H beside a point charge of −0.25 at a separation of 6, lowest π state: a moment bootstrap for the energy, and which identities to add

An electron moves around two fixed point charges on the z axis: A, of charge 1, at z = −3, and B, of charge −0.25, at z = 3. Its distances are a from A and b from B. E is the lowest level with angular momentum 1 about the z axis. In atomic units, without the constant Coulomb energy between A and B,
  H = −∇²/2 + V, with V = 1/(4b) − 1/a.
A large variational calculation gives E ≈ −0.091023 (computed), and the continuum for this symmetry starts at 0. The task is to prove a lower bound without a basis set.

The configurations are |a − b| ≤ 6 ≤ a + b. Let c = (a² + b² − 36)/(2ab), the cosine of the angle between the directions to A and B. The lowest state is unique and has no nodes beyond those that its symmetry forces, so it is χ times a function of a and b, where χ = x + iy. As ∇²χ = 0, ∇²(χf) = χΔf, where Δf = ∇²f + 2∇χ·∇f/χ. Then
  |∇a|² = 1, |∇b|² = 1, ∇a·∇b = c, Δa = 4/a, Δb = 4/b.

Let ψ be the lowest state, ⟨X⟩ the mean of X with weight |ψ|², and g = ∇ ln(ψ/χ). For any function f, ⟨f(H − E)⟩ = 0, which after integrating by parts reads
  ⟨f|g|²/2 + f(V − E) − Δf/4⟩ = 0.
For any vector field Y, integrating by parts gives
  ⟨Y·g + div Y/2⟩ = 0,
where div includes the weight |χ|², so that div(h∇v) = ∇h·∇v + hΔv. Here Y and ∇f must stay bounded near the charges, have no jumps, and grow at most like a power, so that no boundary term is left. The bootstrap keeps a few of these identities, forgets that they come from a wave function, and allows any probability distribution of the configuration and of g that satisfies them. The bound is the lowest energy of any allowed distribution. An identity that this distribution already satisfies can't improve it alone. One that it violates may not either, if other distributions tie with it. To prove a bound, add the identities with multipliers, so that f and Y become sums. Completing the square in g gives
  ⟨f(V − E) − Δf/4 + div Y/2 − |Y|²/(2f)⟩ ≤ 0, provided that f ≥ 0.
So if the function in these brackets is nowhere negative with E₀ in place of E, then (E − E₀)⟨f⟩ ≥ 0, and E ≥ E₀. “Proved” means that this was verified rigorously for all configurations by Bernstein subdivision. Proved bounds are rounded down, and the gaps and their percentages come from the bounds and E as printed. Limits are for ε → 0⁺, and a vanishing probability can still add to a mean that is large there. The distributions are rounded, so they meet even the kept identities only to within about 3% of their terms.

Each round scans a list of 30 simple identities for single additions, taking each f with its matching Y. It also looks for groups, by adding all the identities up to some degree and, if they gain, dropping the least useful in turn. It sets aside additions that gain too little, are numerically doubtful, or would bring more than 6 new identities or 17 in all. Of the rest it keeps the one with the largest estimate of ln(old gap/new gap)/(n + 1), even if another has a better bound. Here n is the number of identities added, and the gap is to the computed E. Any other additions shown are picked afterwards, and only if their bounds are worse and don't nearly tie. The tests on the distributions also come afterwards, and play no part in the choice.

Start with (1), (2) and (3):
  (1) f = 1: ⟨|g|²⟩/2 + ⟨1/b⟩/4 − ⟨1/a⟩ − E = 0.
  (2) Y = ∇a: ⟨∇a·g⟩ + 2⟨1/a⟩ = 0.
  (3) Y = ∇b: ⟨∇b·g⟩ + 2⟨1/b⟩ = 0.
With f = 1 and Y = 0.507∇a − 0.044∇b, E ≥ −0.1072 is proved, which leaves a gap of 0.016 to the computed E.
The allowed distribution with the lowest energy is about this one (computed), which no wave function has:
  probability 0.68 at a = 1/ε, b = 1/ε + 6 (far away, on the axis, on the side of A), with g = −0.507∇a + 0.044∇b
  probability 0.32 at a = 1.3, b = 4.7 (between A and B, on the side of A), with g = −0.507∇a + 0.044∇b

Round 1. Some of the candidate identities, tested on this distribution with E = −0.1072:
  (4) f = a³: ⟨a³|g|²⟩/2 − 9⟨a⟩/2 + ⟨a³/b⟩/4 − ⟨a²⟩ − E⟨a³⟩ = 0.
    Here the left side tends to +∞.
  (5) Y = a³∇a: ⟨a³∇a·g⟩ + 7⟨a²⟩/2 = 0.
    Here the left side tends to −∞.
  (6) Y = a³∇b: ⟨a³∇b·g⟩ + 2⟨a³/b⟩ + 3⟨a²c⟩/2 = 0.
    Here the left side tends to −∞.
  (7) f = b: ⟨b|g|²⟩/2 − ⟨1/b⟩ + 1/4 − ⟨b/a⟩ − E⟨b⟩ = 0.
    Here the left side tends to +∞.
Adding identities to those kept so far would give (computed):
  (4), (5) and (6): E ≥ −0.0940
  (7): E ≥ −0.0928
Keep (7). With f = 1 + 0.012b and Y = 0.545∇a − 0.037∇b, E ≥ −0.09286 is proved, which leaves a gap of 0.0018.
The allowed distribution with the lowest energy is about this one (computed), which no wave function has:
  probability 0.902 at a = 5, b = 8.8 (on the side of A), with g = −0.493∇a + 0.033∇b
  probability 0.098 at a = 1.7, b = 4.3 (between A and B, on the side of A), with g = −0.518∇a + 0.035∇b

Round 2. Some of the candidate identities, tested on this distribution with E = −0.09286:
  (8) Y = a∇a: ⟨a∇a·g⟩ + 5/2 = 0.
    Here the left side is −2.20 + 2.50 ≈ 0.30.
  (9) Y = a∇b: ⟨a∇b·g⟩ + 2⟨a/b⟩ + ⟨c⟩/2 = 0.
    Here the left side is −1.44 + 1.10 + 0.29 ≈ −0.05.
Adding identities to those kept so far would give (computed):
  (8): E ≥ −0.09229
  (9): E ≥ −0.09279
Keep (8). With f = 1 + 0.0172b and Y = (0.5542 + 0.0022a)∇a − 0.038∇b, E ≥ −0.09233 is proved, which leaves a gap of 0.0013.
The allowed distribution with the lowest energy is about this one (computed), which no wave function has:
  probability 0.726 at a = 5.6, b = 8.33 (on the side of A), with g = −0.496∇a + 0.033∇b
  probability 0.14 at a = 3.2, b = 9.2 (on the axis, on the side of A), with g = −0.485∇a + 0.033∇b
  probability 0.093 at a = 1.5, b = 4.5 (between A and B, on the side of A), with g = −0.517∇a + 0.035∇b
  probability 0.041 at a = 16, b = 10 (on the axis, on the side of B), with g = −0.503∇a + 0.032∇b

Round 3. Some of the candidate identities, tested on this distribution with E = −0.09233:
  (10) f = b²: ⟨b²|g|²⟩/2 − 5/2 − ⟨b²/a⟩ + ⟨b⟩/4 − E⟨b²⟩ = 0.
    Here the left side is 7.6 − 2.5 − 14.2 + 2.0 + 6.3 ≈ −0.8.
  (9) as above.
    Here the left side is −1.70 + 1.27 + 0.30 ≈ −0.13.
  (11) f = ab: ⟨ab|g|²⟩/2 − ⟨a/b⟩ − ⟨b/a⟩ + ⟨a⟩/4 − ⟨b⟩ − ⟨c⟩/2 − E⟨ab⟩ = 0.
    Here the left side is 5.04 − 0.63 − 1.79 + 1.33 − 8.16 − 0.30 + 4.17 ≈ −0.34.
  (12) Y = b∇b: ⟨b∇b·g⟩ + 5/2 = 0.
    Here the left side is −2.43 + 2.50 ≈ 0.07.
Adding identities to those kept so far would give (computed):
  (9): E ≥ −0.09227
  (10) and (11): E ≥ −0.09193
  (12): no gain (meaning under about 1% of what is left to gain)
Keep (10) and (11). Leaving one of them out would give, for example (computed):
  (10) alone: no gain
  (11) alone: no gain
With f = 1 + 0.042b + 0.0023ab − 0.0023b² and Y = (0.5925 + 0.0102a)∇a − 0.045∇b, E ≥ −0.09194 is proved, which leaves a gap of 0.00092.

Round 4. Some of the candidate identities:
  (13) f = b³: ⟨b³|g|²⟩/2 − 9⟨b⟩/2 − ⟨b³/a⟩ + ⟨b²⟩/4 − E⟨b³⟩ = 0.
  (14) Y = b³∇a: ⟨b³∇a·g⟩ + 2⟨b³/a⟩ + 3⟨b²c⟩/2 = 0.
  (15) Y = b³∇b: ⟨b³∇b·g⟩ + 7⟨b²⟩/2 = 0.
  (16) Y = b∇a: ⟨b∇a·g⟩ + 2⟨b/a⟩ + ⟨c⟩/2 = 0.
  (17) f = a: ⟨a|g|²⟩/2 − ⟨1/a⟩ − 1 + ⟨a/b⟩/4 − E⟨a⟩ = 0.
Adding identities to those kept so far would give (computed):
  (13), (14) and (15): E ≥ −0.09134
  (16): E ≥ −0.09185
  (9) and (17): E ≥ −0.09186
  (9): no gain
  (12): E ≥ −0.09187
Keep (13), (14) and (15). With f = 1 + 0.0627b + 0.0009ab − 0.004b² + 0.00007b³ and Y = (0.62783 + 0.0061a − 0.000004b³)∇a + (−0.04551 − 0.0000008b³)∇b, E ≥ −0.09135 is proved, which leaves a gap of 0.00033.
The allowed distribution with the lowest energy is about this one (computed), which no wave function has:
  probability 0.68 at a = 5.34, b = 8.12 (on the side of A), with g = −0.498∇a + 0.035∇b
  probability 0.13 at a = 9.6, b = 13.8 (on the side of A), with g = −0.48∇a + 0.034∇b
  probability 0.12 at a = 1.66, b = 7.17 (on the side of A), with g = −0.497∇a + 0.036∇b
  probability 0.07 at a = 2.7, b = 3.3 (between A and B, on the side of A), with g = −0.549∇a + 0.039∇b

Round 5. Some of the candidate identities, tested on this distribution with E = −0.09135:
  (16) as above.
    Here the left side is −3.96 + 3.65 + 0.30 ≈ −0.01.
  (12) as above.
    Here the left side is −2.56 + 2.50 ≈ −0.06.
  (18) Y = b²∇a: ⟨b²∇a·g⟩ + 2⟨b²/a⟩ + ⟨bc⟩ = 0.
    Here the left side is −35.7 + 29.9 + 5.8 ≈ 0.0.
  (19) Y = b²∇b: ⟨b²∇b·g⟩ + 3⟨b⟩ = 0.
    Here the left side is −25.4 + 25.2 ≈ −0.2.
  (9) as above.
    Here the left side is −1.56 + 1.25 + 0.30 ≈ −0.01.
Adding identities to those kept so far would give (computed):
  (12), (16), (18) and (19): E ≥ −0.09119
  (19): E ≥ −0.09132
  (12): E ≥ −0.09130
  (9): E ≥ −0.09133
Keep (12), (16), (18) and (19). Leaving one of them out would give, for example (computed):
  (12), (16) and (19) alone: E ≥ −0.09128
  (12), (16) and (18) alone: E ≥ −0.09130
With f = 1 + 0.39b + 0.0018ab − 0.04213b² + 0.001355b³ and Y = (0.7121 + 0.0114a + 0.144b − 0.018b² + 0.00063b³)∇a + (0.10234 − 0.052b + 0.004b² − 0.00008b³)∇b, E ≥ −0.091201 is proved, which leaves a gap of 0.00018.
The allowed distribution with the lowest energy is about this one (computed), which no wave function has:
  probability 0.498 at a = 4.4, b = 6.5 (on the side of A), with g = −0.51∇a + 0.041∇b
  probability 0.38 at a = 7.3, b = 11 (on the side of A), with g = −0.486∇a + 0.043∇b
  probability 0.076 at a = 1.3, b = 7.3 (on the axis, on the side of A), with g = −0.496∇a + 0.044∇b
  probability 0.029 at a = 2.5, b = 3.5 (between A and B, on the side of A), with g = −0.547∇a + 0.018∇b
  probability 0.017 at a = 11.4, b = 17.4 (on the axis, on the side of A), with g = −0.482∇a + 0.0051∇b

Round 6. Some of the candidate identities, tested on this distribution with E = −0.091201:
  (20) Y = ab∇b: ⟨ab∇b·g⟩ + 5⟨a⟩/2 + ⟨bc⟩/2 = 0.
    Here the left side is −15.9 + 13.3 + 2.9 ≈ 0.3.
  (21) Y = a²∇b: ⟨a²∇b·g⟩ + 2⟨a²/b⟩ + ⟨ac⟩ = 0.
    Here the left side is −10.4 + 7.0 + 3.6 ≈ 0.2.
  (22) f = ab²: ⟨ab²|g|²⟩/2 − 5⟨a⟩/2 − ⟨b²/a⟩ + ⟨ab⟩/4 − ⟨b²⟩ − ⟨bc⟩ − E⟨ab²⟩ = 0.
    Here the left side is 52.5 − 13.3 − 14.8 + 12.3 − 76.6 − 5.8 + 45.0 ≈ −0.7.
  (23) Y = ab²∇a: ⟨ab²∇a·g⟩ + 5⟨b²⟩/2 + ⟨abc⟩ = 0.
    Here the left side is −227 + 191 + 36 ≈ 0.
  (9) as above.
    Here the left side is −1.55 + 1.27 + 0.31 ≈ 0.03.
  (24) Y = ab∇a: ⟨ab∇a·g⟩ + 5⟨b⟩/2 + ⟨ac⟩/2 = 0.
    Here the left side is −22.8 + 20.9 + 1.8 ≈ −0.1.
  (25) Y = ab²∇b: ⟨ab²∇b·g⟩ + 3⟨ab⟩ + ⟨b²c⟩/2 = 0.
    Here the left side is −173 + 147 + 29 ≈ 3.
Adding identities to those kept so far would give (computed):
  (20): E ≥ −0.091189
  (21): E ≥ −0.091193
  (9): E ≥ −0.091192
  (24): E ≥ −0.091191
  (22), (23) and (25): E ≥ −0.091136
Keep (22), (23) and (25). Leaving one of them out would give, for example (computed):
  (22) and (23) alone: E ≥ −0.091153
  (22) and (25) alone: E ≥ −0.091158
With f = 1 + 0.33295b + 0.00475ab − 0.039455b² − 0.00045ab² + 0.001536b³ and Y = (0.70835 + 0.01602a + 0.113b − 0.0157b² − 0.00012ab² + 0.0006465b³)∇a + (0.06865 − 0.044b + 0.0036b² − 0.00003ab² − 0.000053b³)∇b, E ≥ −0.09114 is proved, which leaves a gap of 0.00012.

With 17 identities, the gap is 0.72% of the first one, and 0.13% of the binding energy.